Gap of an XYZ ferromagnet at its factorizing field on the anisotropic honeycomb lattice

Spins ½ sit on the anisotropic honeycomb lattice (each site has 2 zigzag bonds and 1 vertical bond). H sums a term h over the bonds: P + (1/2)Q on zigzag bonds and 2P + Q on vertical bonds, where P projects on 3|↑↑⟩ − 4|↓↓⟩ and Q on the singlet. Bound the least nonzero level Δ in the limit of large tori.

All bounds are rounded outwards (lower ones down, upper ones up). The percentage width comes from the printed bounds.

In Pauli matrices, h = 3/8 − (73/200)XX′ + (23/200)YY′ + (1/8)ZZ′ − (7/100)(Z + Z′) on zigzag bonds and h = 3/4 − (73/100)XX′ + (23/100)YY′ + (1/4)ZZ′ − (7/50)(Z + Z′) on vertical bonds. The two uniform products of |↑⟩ ± (√3/2)|↓⟩ have zero energy, and overlap by 1/7 per site.

Upper bounds. Call one ground state's spin 0 and the orthogonal spin 1. Then h on zigzag bonds gives 01 the energy 73/100 and 11 the energy 1/25, with amplitude 23/100 for 01 ↔ 10 and −2√3/25 for 01 ↔ 11; h on vertical bonds gives 01 the energy 73/50 and 11 the energy 2/25, with amplitude 23/50 for 01 ↔ 10 and −4√3/25 for 01 ↔ 11. Waves of a few flips become orthogonal to both ground states on large tori. One flip spread evenly over all sites costs 2 × 24/25 + 1 × 48/25 = 96/25. The normalized uniform waves of one flip, two on zigzag bonds and two on vertical bonds have the matrix [[96/25,−4√3/25,−4√6/25], [−4√3/25,221/50,0], [−4√6/25,0,3]], whose lowest level gives Δ ≤ 2.84. The best one-flip Bloch wave found gives Δ ≤ 2.01. Allowing up to 5 moves away from one flip gains nothing in the first 3 digits.

Lower bounds come from H² ≥ γH. In H², products of disjoint bonds are ≥ 0, and adjacent ones obey {h,h′} ≥ −c(h + h′), with c set by the worse parity sector of three spins:
vertical then zigzag, on ↓↑↑, ↑↓↑, ↑↑↓, ↓↓↓: h + h′ = [[86,−50,0,−48], [−50,75,−25,0], [0,−25,97,−96], [−48,0,−96,192]]/100, {h,h′} = [[1800,−1525,2929,−4272], [−1525,1250,−1525,2400], [2929,−1525,1800,−4272], [−4272,2400,−4272,8192]]/5000, c = 0.2653 ≤ 0.266
zigzag then zigzag, on ↓↑↑, ↑↓↑, ↑↑↓, ↓↓↓: h + h′ = [[61,−25,0,−48], [−25,50,−25,0], [0,−25,61,−48], [−48,0,−48,128]]/100, {h,h′} = [[1800,−1525,2929,−4272], [−1525,1250,−1525,2400], [2929,−1525,1800,−4272], [−4272,2400,−4272,8192]]/10000, c = 0.1851 ≤ 0.186
Also (1/2)h ≤ h² ≤ h on zigzag bonds and h ≤ h² ≤ 2h on vertical bonds. So the weakest bonds, the zigzag ones, are left with γ = 1/2 − 2 × 0.186 − 2 × 0.266 ≈ −0.40, which proves nothing.

Knabe's argument squares the star of bonds at each site, which counts each adjacent pair once and each h² twice. The star of 3 has gap ≥ 0.657. Then the weakest bonds, the vertical ones, are left with γ = 0.657 + 0.657 − 2 ≈ −0.69, which proves nothing.
The hexagons of bonds have gap ≥ 1.178. Square each instead, correct the count of h², and pay c for the adjacent pairs left over. Then the weakest bonds, the vertical ones, are left with γ = 2 × 1.178 − 2, and Δ ≥ 0.356.

A semidefinite program instead splits H² − γH, sharing out its nearby products and each P and Q among clusters so that every cluster's operator is ≥ 0:
clusters added | shapes so far | unknown weights | Δ ≥ | seconds
three connected sites | 2 | 6 | 0.0610 | 0.03
a site with its neighbours and all their mutual bonds | 3 | 12 | 0.564 | 0.04
loops of 6 sites | 4 | 22 | 1.56 | 0.08
all connected sets of 4 | 9 | 55 | 1.60 | 0.1
all connected sets of 5 | 19 | 183 | 1.63 | 0.3
Without the products of disjoint bonds, the last row would give 0.566.

So 1.63 ≤ Δ ≤ 2.01, a width of 19% of the upper bound.